Ground-state phase diagram of the Ising model on the checkerboard lattice

The infinite checkerboard lattice consists of the integer points (x, y) with x + y odd, with metric R² = x² + y². Only symmetries that also keep the grid of points with x and y both even count. Each site has a spin σ = ±1, and H = Σ J σᵢσⱼ, counting each pair once, with couplings labelled by symmetry class.

class | R² | example | pairs per site
1 | 2 | (1,0) to (0,1) | 2
2 | 4 | (−1,0) to (1,0) | 1
2′ | 4 | (0,1) to (2,1) | 1
4 | 10 | (3,0) to (0,1) | 4

Bound the ground-state energy per site, E₀, for all real J₁, J₂, J₂′ and J₄.

With spatial averages C = ⟨σᵢσⱼ⟩, the energy per site is E = 2J₁C₁ + J₂C₂ + J₂′C₂′ + 4J₄C₄. An inequality that holds in every state of a small cluster can be averaged over all the cluster's symmetry images. That makes it a linear constraint on these moments in any configuration, periodic or not. Below, a, b, c, … are the values on a cluster's sites, in order, and brackets give the classes of their pairs.

On the right triangle a (1,0), b (0,1), c (2,1) [ab, ac in class 1; bc in 2′], ⟨(b+c−a)²⟩ = 3 − 4C₁ + 2C₂′ ≥ 1, as the sum is odd, so L₁ = 1 − 2C₁ + C₂′ ≥ 0.
On the right triangle a (−1,0), b (1,0), c (0,1) [ac, bc in 1; ab in 2], (a+b−c)² ≥ 1 gives L₂ = 1 − 2C₁ + C₂ ≥ 0.
On (1,0), (3,0), (0,1) [ac in 1; ab in 2; bc in 4], (b+c−a)² ≥ 1 gives L₃ = 1 − C₁ − C₂ + C₄ ≥ 0.
On (1,0), (−2,1), (0,1) [ac in 1; bc in 2′; ab in 4], (a+b−c)² ≥ 1 gives L₄ = 1 − C₁ − C₂′ + C₄ ≥ 0.
On (1,0), (−2,1), (1,2) [ac in 2′; ab, bc in 4], (a−b+c)² ≥ 1 gives L₅ = 1 + C₂′ − 2C₄ ≥ 0.
On the sites of L₅, (a+b+c)² ≥ 1 gives L₆ = 1 + C₂′ + 2C₄ ≥ 0.
On (0,−1), (3,0), (0,1) [ac in 2; ab, bc in 4], (a−b+c)² ≥ 1 gives L₇ = 1 + C₂ − 2C₄ ≥ 0.
On the sites of L₇, (a+b+c)² ≥ 1 gives L₈ = 1 + C₂ + 2C₄ ≥ 0.
On the sites of L₃, (a−b+c)² ≥ 1 gives L₉ = 1 + C₁ − C₂ − C₄ ≥ 0.
On the sites of L₄, (a−b+c)² ≥ 1 gives L₁₀ = 1 + C₁ − C₂′ − C₄ ≥ 0.
On the sites of L₁, (a+b+c)² ≥ 1 gives L₁₁ = 1 + 2C₁ + C₂′ ≥ 0.
On the sites of L₂, (a+b+c)² ≥ 1 gives L₁₂ = 1 + 2C₁ + C₂ ≥ 0.

These enclose a polytope with 7 vertices. As E is linear, its least value at a vertex bounds E₀ from below.

vertex | k with Lₖ = 0 | C₁ | C₂ | C₂′ | C₄ | E
I | 1, 2, 3, 4, 5, 7, 9, 10 | 1 | 1 | 1 | 1 | 2J₁ + J₂ + J₂′ + 4J₄
II | 3, 4, 6, 8, 9, 10, 11, 12 | −1 | 1 | 1 | −1 | J₂ + J₂′ − 2J₁ − 4J₄
III | 1, 2, 5, 6, 7, 8, 11, 12 | 0 | −1 | −1 | 0 | −J₂ − J₂′
IV | 1, 2, 3, 4, 6, 8 | 1/2 | 0 | 0 | −1/2 | J₁ − 2J₄
V | 1, 3, 5, 6, 9, 11 | 0 | 1 | −1 | 0 | J₂ − J₂′
VI | 2, 4, 7, 8, 10, 12 | 0 | −1 | 1 | 0 | J₂′ − J₂
VII | 5, 7, 9, 10, 11, 12 | −1/2 | 0 | 0 | 1/2 | 2J₄ − J₁

Periodic structures realize these:
I: σ = +1 everywhere.
II: σ = −1 only where x ≡ 0 mod 2 (2-site cell).
III: σ = −1 only where x + y ≡ 1 mod 4 (4-site √2×√2 cell).
IV: σ = −1 only where x − y ≡ 1, 3 mod 8 (8-site cell).
V: σ = −1 only at (1,0), (3,0), (0,1), (0,3), with periods (4,0), (0,4) (8-site 2×2 cell).
VI: σ = −1 only at (1,0), (0,1), (2,1), (1,2), with periods (4,0), (0,4) (8-site 2×2 cell).
VII: σ = −1 only where 3x + y ≡ 1, 3 mod 8 (8-site cell).

As all 7 are realized, the bound is always exact. A realized vertex is a ground state wherever no adjacent vertex (in brackets) is lower, for example:
V: J₁ + J₂′ + 2J₄ ≥ 0 (I), J₂′ ≥ J₁ + 2J₄ (II), J₂ ≤ 0 (III), J₁ + J₂′ ≥ J₂ + 2J₄ (IV), J₂′ + 2J₄ ≥ J₁ + J₂ (VII).
VI: J₁ + J₂ + 2J₄ ≥ 0 (I), J₂ ≥ J₁ + 2J₄ (II), J₂′ ≤ 0 (III), J₁ + J₂ ≥ J₂′ + 2J₄ (IV), J₂ + 2J₄ ≥ J₁ + J₂′ (VII).
VII: 3J₁ + J₂ + J₂′ + 2J₄ ≥ 0 (I), J₂ + J₂′ ≥ J₁ + 6J₄ (II), J₁ ≥ J₂ + J₂′ + 2J₄ (III), J₁ + J₂ ≥ J₂′ + 2J₄ (V), J₁ + J₂′ ≥ J₂ + 2J₄ (VI).

The last table starts from the box in which each moment has its own range, and admits the Lₖ by cluster size. It counts the region's vertices and those that a structure realizes. The searches whose results were kept took 0.5 s.

inequalities | vertices | realized | relative volume
none | 16 | 2 | 12.0
up to 3 sites | 7 | 7 | 1.00